Stability against breakup of charges (+2, −2, −1, −1, +2) of masses (∞, 10, 2, 2, 1)

Five point charges move in continuous three-dimensional space, with H = Σ pᵢ²/2mᵢ + Σᵢ<ⱼ qᵢqⱼ/rᵢⱼ and ħ = 1. Particles 1 to 5 have charges +2, −2, −1, −1, +2 and masses ∞, 10, 2, 2, 1. E is the bottom of the spectrum, with identical particles symmetric in space. Labels such as 12 name groups of particles. Is there a bound state, and by how much?

All bounds are rounded outwards (lower ones down, upper ones up). Percentages come from the printed numbers and, except the first trial function's, are rounded down.

By the HVZ theorem the continuum starts at the lowest breakup into two fragments. A trial energy proves binding only against lower bounds on those. A fragment with no attraction counts as 0, and a pair with attraction −g/r and ν = 1/mᵢ + 1/mⱼ has −g²/(2ν). Triples are bounded below by a verified local energy (Barta) or by their pairs, and quadruples by a splitting into triples. Upper bounds come from Gaussians or from their own breakups. Rounded outwards:
12: g = 4, ν = 0.1, energy −80
13, 14: g = 2, ν = 0.5, energy −4
25: g = 4, ν = 1.1, energy [−7.27273, −7.27272]
35, 45: g = 2, ν = 1.5, energy [−1.33334, −1.33333]
123, 124: [−80.13952, −80.00000], not shown to be below its pair 12
125: [−80.12352, −80.00000], not shown to be below its pair 12
134: [−5.82360, −5.80744], at least 45% below its pair 13
135, 145: [−4.00652, −4.00000], not shown to be below its pair 13
235, 245: [−7.28328, −7.27272], not shown to be below its pair 25
345: [−2.01798, −2.01506], at least 51% below its pair 35
1234: [−80.10177, −80.00000]
1235, 1245: [−81.51482, −81.33333]
1345: [−6.02963, −5.80744]
2345: [−7.28473, −7.27272]

The breakups, up to symmetry, are:
fragments | their charges | energy
345 + 12 | 0, 0 | [−82.01798, −82.01506]
123 + 45 | −1, +1 | [−81.47286, −81.33333]
1235 + 4 | +1, −1 | [−81.51482, −81.33333]
125 + 34 | +2, −2 | [−80.12352, −80.00000]
1234 + 5 | −2, +2 | [−80.10177, −80.00000]
134 + 25 | 0, 0 | [−13.09633, −13.08016]
235 + 14 | −1, +1 | [−11.28328, −11.27272]
2345 + 1 | −2, +2 | [−7.28473, −7.27272]
1345 + 2 | +2, −2 | [−6.02963, −5.80744]
135 + 24 | +3, −3 | [−4.00652, −4.00000]
234 + 15 | −4, +4 | 0
The lowest is 345 + 12.

A first trial function is exp(−Σ aᵢⱼrᵢⱼ²), with a₁₂ = 450, a₁₃ = a₁₄ = 0.061, a₂₅ = 0.025, a₃₅ = a₄₅ = 0.32 and the rest zero. Its kinetic energy is (3/2)Σaν ≈ (3/2)(450 × 0.1 + 2 × 0.061 × 0.5 + 0.025 × 1.1 + 2 × 0.32 × 1.5) ≈ 69.1. Each ⟨1/r⟩ is √(8/(πΩ)), where Ω is the pair's resistance in a network of conductances aᵢⱼ: Ω₁₂ = 0.002222, Ω₁₃ = Ω₁₄ = 8.159, Ω₁₅ = 7.845, Ω₂₃ = Ω₂₄ = 8.160, Ω₂₅ = 7.847, Ω₃₄ = 5.249, Ω₃₅ = Ω₄₅ = 2.826. The potential energy is −4 × 33.85 − 4 × 0.5587 + 4 × 0.5697 + 4 × 0.5586 − 4 × 0.5697 + 0.6965 − 4 × 0.9493 ≈ −138.5. The total, about −69.4, is 15% short of −82.01798.

Sums of such Gaussians, symmetrized and with every aᵢⱼ locally optimized as a random search adds terms, under a growing cap on their widths, give in ball arithmetic the upper bounds U. Margins are relative, and rounded down.
Gaussians | U | margin below −82.01798 | below −82.01506 (no proof) | seconds
1 | −69.681 | −15.1% | −15.1% | 0.1
4 | −81.661 | −0.436% | −0.432% | 0.5
12 | −81.969 | −0.0598% | −0.0562% | 1.4
35 | −82.01142 | −0.00800% | −0.00444% | 3.2
100 | −82.01476 | −0.00393% | −3.66×10⁻⁴% | 8.0
300 | −82.01492 | −0.00374% | −1.71×10⁻⁴% | 28

The best U stays 1.4×10⁻⁴ above the fragments' upper bound, with ⟨r₂₃⟩ = 37 in the last trial state. So no binding is found, though these bounds don't exclude it. A separate splitting of H into triples gives E ≥ −82.89, so the binding energy is at most 0.875.